A ground-state bootstrap for a spin-½ chain with XYY, YYX and XZ terms

Each site n ∈ ℤ has a spin ½, with Pauli matrices Xₙ, Yₙ, Zₙ, and

H = Σₙ [−XₙYₙ₊₁Yₙ₊₂ + YₙYₙ₊₁Xₙ₊₂ + 0.75 XₙZₙ₊₁].

Without a trial state, bound ⟨XₙZₙ₊₁⟩ and the energy per site, e, in every translation-invariant ground state.

Bounds are rounded outwards (lower ones down, upper ones up). Widths and percentages come from the printed bounds.

A ground state is stationary and no local operator A can lower its energy, so ⟨[H, A]⟩ = 0 and ⟨A†[H, A]⟩ ≥ 0. Here

[H, Xₙ] = 2i(0.75Xₙ₋₁Yₙ + Xₙ₋₂Yₙ₋₁Zₙ + Xₙ₋₁ZₙYₙ₊₁ − Yₙ₋₁ZₙXₙ₊₁ − ZₙYₙ₊₁Xₙ₊₂),
[H, Yₙ] = 2i(−0.75Xₙ₋₁Xₙ + 0.75ZₙZₙ₊₁ + Yₙ₋₂Yₙ₋₁Zₙ − ZₙYₙ₊₁Yₙ₊₂),
[H, Zₙ] = 2i(−0.75YₙZₙ₊₁ − Xₙ₋₂Yₙ₋₁Xₙ − Yₙ₋₂Yₙ₋₁Yₙ − Xₙ₋₁XₙYₙ₊₁ + Yₙ₋₁XₙXₙ₊₁ + XₙYₙ₊₁Xₙ₊₂ + YₙYₙ₊₁Yₙ₊₂).

A semidefinite program over locally translation-invariant density matrices on four spins gives only ⟨XₙZₙ₊₁⟩ ≥ −0.708. Each line adds one equation, or the real part of one inequality, rescaled and with its strings translated to the origin. It was picked for its gain and brevity, from up to 12 violated ones tried at that step. Its value at the previous optimum and the program's new bound follow.
- A = Z₁X₂ − iZ₁Y₂: ⟨3X₁Z₂ − 20X₁Y₂Y₃ + 20Y₁Y₂X₃ − 8X₁Y₂Y₃Z₄ + 8Y₁Y₂X₃Z₄⟩ ≤ 0 (was 3.54), and still ⟨XₙZₙ₊₁⟩ ≥ −0.708.
- A = Z₁ + iY₁X₂ + 2Z₁X₂: ⟨3X₁Z₂ + 16Y₁Y₂ − 16X₁Y₂Y₃ + 4X₁Z₂Z₃ + 36Y₁Y₂X₃ − 4Z₁Z₂X₃ + 4Y₁Y₂X₄ + 8Y₁Y₂X₃X₄⟩ ≤ 0 (was 3.92), and now ⟨XₙZₙ₊₁⟩ ≥ −0.707.
- A = X₁Y₂: ⟨3X₁ − 4X₁Z₂ + 4Z₁X₃ − 3X₁Y₂Y₃ − 3X₁Z₂Z₃ − 4X₁Y₂Z₃Y₄ + 4X₁Z₂Y₃Y₄⟩ = 0 (was 1.48), and now ⟨XₙZₙ₊₁⟩ ≥ −0.701.
- A = Y₁X₂: ⟨4Z₁X₂ − 4X₁Z₃ + 3X₁X₂X₃ − 4Y₁Y₂Z₃X₄ + 4Y₁Z₂Y₃X₄⟩ = 0 (was −1.28), and now ⟨XₙZₙ₊₁⟩ ≥ −0.697.

Starting afresh from ⟨XₙZₙ₊₁⟩ ≤ 0.708:
- A = 2Y₂ + iX₁X₂: ⟨15X₁Z₂ − 12X₁Y₂Y₃ + 12Y₁Y₂X₃ − 8Y₁Z₂Y₃⟩ ≤ −6 (was 10.61), and now ⟨XₙZₙ₊₁⟩ ≤ 0.565.
- A = X₁Y₂: ⟨3X₁ − 4X₁Z₂ + 4Z₁X₃ − 3X₁Y₂Y₃ − 3X₁Z₂Z₃ − 4X₁Y₂Z₃Y₄ + 4X₁Z₂Y₃Y₄⟩ = 0 (was −4.57), and now ⟨XₙZₙ₊₁⟩ ≤ 0.486.
- A = Z₁Y₂: ⟨4X₁X₂ − 4X₁X₃ − 4Y₁Y₃ − 3Z₁Z₂Z₃ + 4X₁Y₂X₃Y₄ + 4Y₁Y₂Y₃Y₄ + 4Z₁Z₂Y₃Y₄⟩ = 0 (was −3.21), and now ⟨XₙZₙ₊₁⟩ ≤ 0.469.
- A = Y₁Y₂Y₃: ⟨4Y₁Z₂Y₄ − 4Y₁Z₃Y₄ + 3X₁X₂Y₃Y₄ − 3Y₁Y₂Z₃Z₄⟩ = 0 (was −0.95), and now ⟨XₙZₙ₊₁⟩ ≤ 0.464.

Starting afresh from e ≤ 1.554:
- A = 2Z₁ + iY₁Z₂: ⟨21X₁Z₂ − 56X₁Y₂Y₃ − 16X₁Z₂X₃ + 64Y₁Y₂X₃ − 16Y₁Z₂Y₃ + 16Z₁X₂X₃ + 16Y₁Y₂Z₄⟩ ≤ −12 (was 101.80), and now e ≤ 0.378.
- A = 2X₁Y₂ − Y₁X₂ − Z₁Y₂: ⟨3X₁X₂ + 21X₁Z₂ − 3Z₁Z₂ − 6X₁Z₃ − 34X₁Y₂Y₃ + 4X₁Z₂X₃ + 18Y₁Y₂X₃ + 4Y₁Y₂Z₃ − 4Z₁X₂X₃ − 4Z₁Y₂Y₃ − 4Y₁Y₂Z₄⟩ ≤ 0 (was 20.56), and now e ≤ 0.151.
- A = Y₁ − iZ₁Z₂: ⟨6X₁Z₂ − 6X₁Y₂Y₃ + 6Y₁Y₂X₃ + 4Y₁Y₂Z₄⟩ ≤ −3 (was 1.01), and now e ≤ 0.071.

The state may be averaged over complex conjugation and over the Pauli strings that commute with H, which settles many equations. With the remaining ones that fit the window (for single strings A within it), and the inequalities of all A on k adjacent spins, the bounds are as follows. Widths are those of e, relative to the estimate |e| ≈ 1.23323 from the trial state below.

spins | k | equations | ⟨XₙZₙ₊₁⟩ | e | width / |e| | time
3 | 1 | 1 | −0.708 to 0.707 | −2.123 to 0.001 | 172% | 0.07 s
4 | 2 | 7 | −0.673 to 0.440 | −1.552 to −0.301 | 101% | 0.2 s
5 | 3 | 22 | −0.589 to 0.114 | −1.3376 to −0.684 | 53% | 2 s
6 | 3 | 94 | −0.549 to 0.055 | −1.326 to −0.698 | 51% | 27 s

A matrix-product state of bond dimension 32 has ⟨XₙZₙ₊₁⟩ = −0.4090 and proves e ≤ −1.23323. On five spins:

conditions | ⟨XₙZₙ₊₁⟩
equations only | −0.633 to 0.633
equations, k = 1 | −0.633 to 0.447
equations, k = 2 | −0.631 to 0.350
equations, k = 3 | −0.589 to 0.114
e ≤ −1.23323 only | −0.596 to −0.113
equations, k = 3, e ≤ −1.23323 | −0.532 to −0.157

The interval from commutators, of width 0.703, is 1.5 times wider than the one from the trial energy, of width 0.483. On five spins positivity alone gives e ≥ −1.3419, and commutators raise that to −1.3376, closing about 4% of its gap to −1.23323. Without a trial state, the best bounds are −0.549 ≤ ⟨XₙZₙ₊₁⟩ ≤ 0.055 and −1.326 ≤ e ≤ −0.698. They come from the first table's row for six spins. The programs' certificates are not printed.